The mixture A₂₀B₃ in a three-dimensional trap, with Gaussian forces

20 bosons A of mass 2 and three bosons B of mass 1 move in ℝ³, each with p²/2m + ½mx² (ħ = ω = 1). A pair at distance r has V = 0.1 exp(−r²) for AA, V = −0.4 exp(−r²) for AB and V = 0.1 exp(−r²) for BB. E is the ground-state energy.

Bounds, including those on the pairs' levels, are rounded outwards (lower ones down, upper ones up). The gap and percentages come from the printed numbers.

The total mass is 40 + 3 = 43. Post's identity makes H − 3/2 a sum of pair terms ½wp² + ½kr² + V, with k = mm′/43 and w = (m + m′)²/(43mm′). Bazley's projection certifies their levels.
pair | number | k | w | √(wk) | first order | level ≥
AA | 190 | 4/43 | 4/43 | 0.09302 | 0.1395 + 0.0354 | 0.1718
AB | 60 | 2/43 | 9/86 | 0.06977 | 0.1047 − 0.1012 | −0.0490
BB | 3 | 1/43 | 4/43 | 0.04651 | 0.0698 + 0.0192 | 0.0856
So E ≥ 1.5 + 190 × 0.1718 − 60 × 0.0490 + 3 × 0.0856 = 31.4588.

The internal kinetic energy of A₂₀ and B₃ can be reshared, since any normalized mix of pᵢ − P/N, pⱼ − P′/N′ and two species' relative momentum is conjugate to r, with P and P′ their total momenta. A share s from N bosons of total mass M gives like pairs w = 4s/M, and n unlike pairs √w = Σ√(s(N − 1)²/Mn) + √((M + M′)²/43MM′n). A gives 0.697 (was 40/43) to AA and 0.303 (was 3/43) to AB; B gives 0.992 (was 40/43) to AB and 0.008 (was 3/43) to BB (0.45 s to optimize).
pair | w, rounded down | √(wk) | first order | level ≥
AA | 0.697 × 1/10 ≥ 0.069700 | 0.08052 | 0.1208 + 0.0392 | 0.1564
AB | [√(0.303 × 361/2400) + √(0.992 × 1/45) + √(43/7200)]² ≥ 0.19293 | 0.09473 | 0.1421 − 0.0756 | 0.0331
BB | 0.008 × 4/3 ≥ 0.010666 | 0.01575 | 0.0236 + 0.0460 | 0.0521
Now E ≥ 1.5 + 190 × 0.1564 + 60 × 0.0331 + 3 × 0.0521 = 33.3583.

From above take exp(−½Σar²), with a = 0.08 for AA, 0.092 for AB and 0.02 for BB. A pair has ⟨r²⟩ = (3/2)R and ⟨exp(−r²)⟩ = (1 + R)^(−3/2), where R is its resistance in a network of conductances a. Modes within A have stiffness 20 × 0.08 + 3 × 0.092 = 1.876 and within B have stiffness 20 × 0.092 + 3 × 0.02 = 1.9. Energies are rounded up.
pair | R | (3/4)a(1/m + 1/m′) | (3/4)kR | ⟨V⟩ | all such pairs
AA | 2/1.876 ≈ 1.066 | 0.06000 | 0.07438 | 0.03368 | 31.93140
AB | (19/20)/1.876 + (2/3)/1.9 + 1/5.520 ≈ 1.0384 | 0.10350 | 0.03623 | −0.13744 | 0.13740
BB | 2/1.9 ≈ 1.0526 | 0.03000 | 0.01836 | 0.03401 | 0.24711
With the centre of mass, E ≤ 33.8160.

So 33.3583 ≤ E ≤ 33.8160. The gap 0.4577 is 3.1% of the trial state's Σ|⟨V⟩| = 14.7, and resharing closed 81% of Post's. Gaussians of the unrounded widths overshoot the reshared levels by totals of 0.1319 for AA, 0.3019 for AB and 0.0236 for BB, leaving 0.0003 for the trial state's extra kinetic energy and rounding. Attraction wins, as E is below the free 34.5.

Changing only AB gives:
V for AB | A's share to AB | Post | reshared | upper
0.4 exp(−r²) | 0.052 | 44.400 | 44.428 | 45.421
−0.2 exp(−r²) | 0.189 | 36.822 | 37.376 | 37.649
−0.8 exp(−r²) | 0.518 | 17.784 | 23.853 | 24.640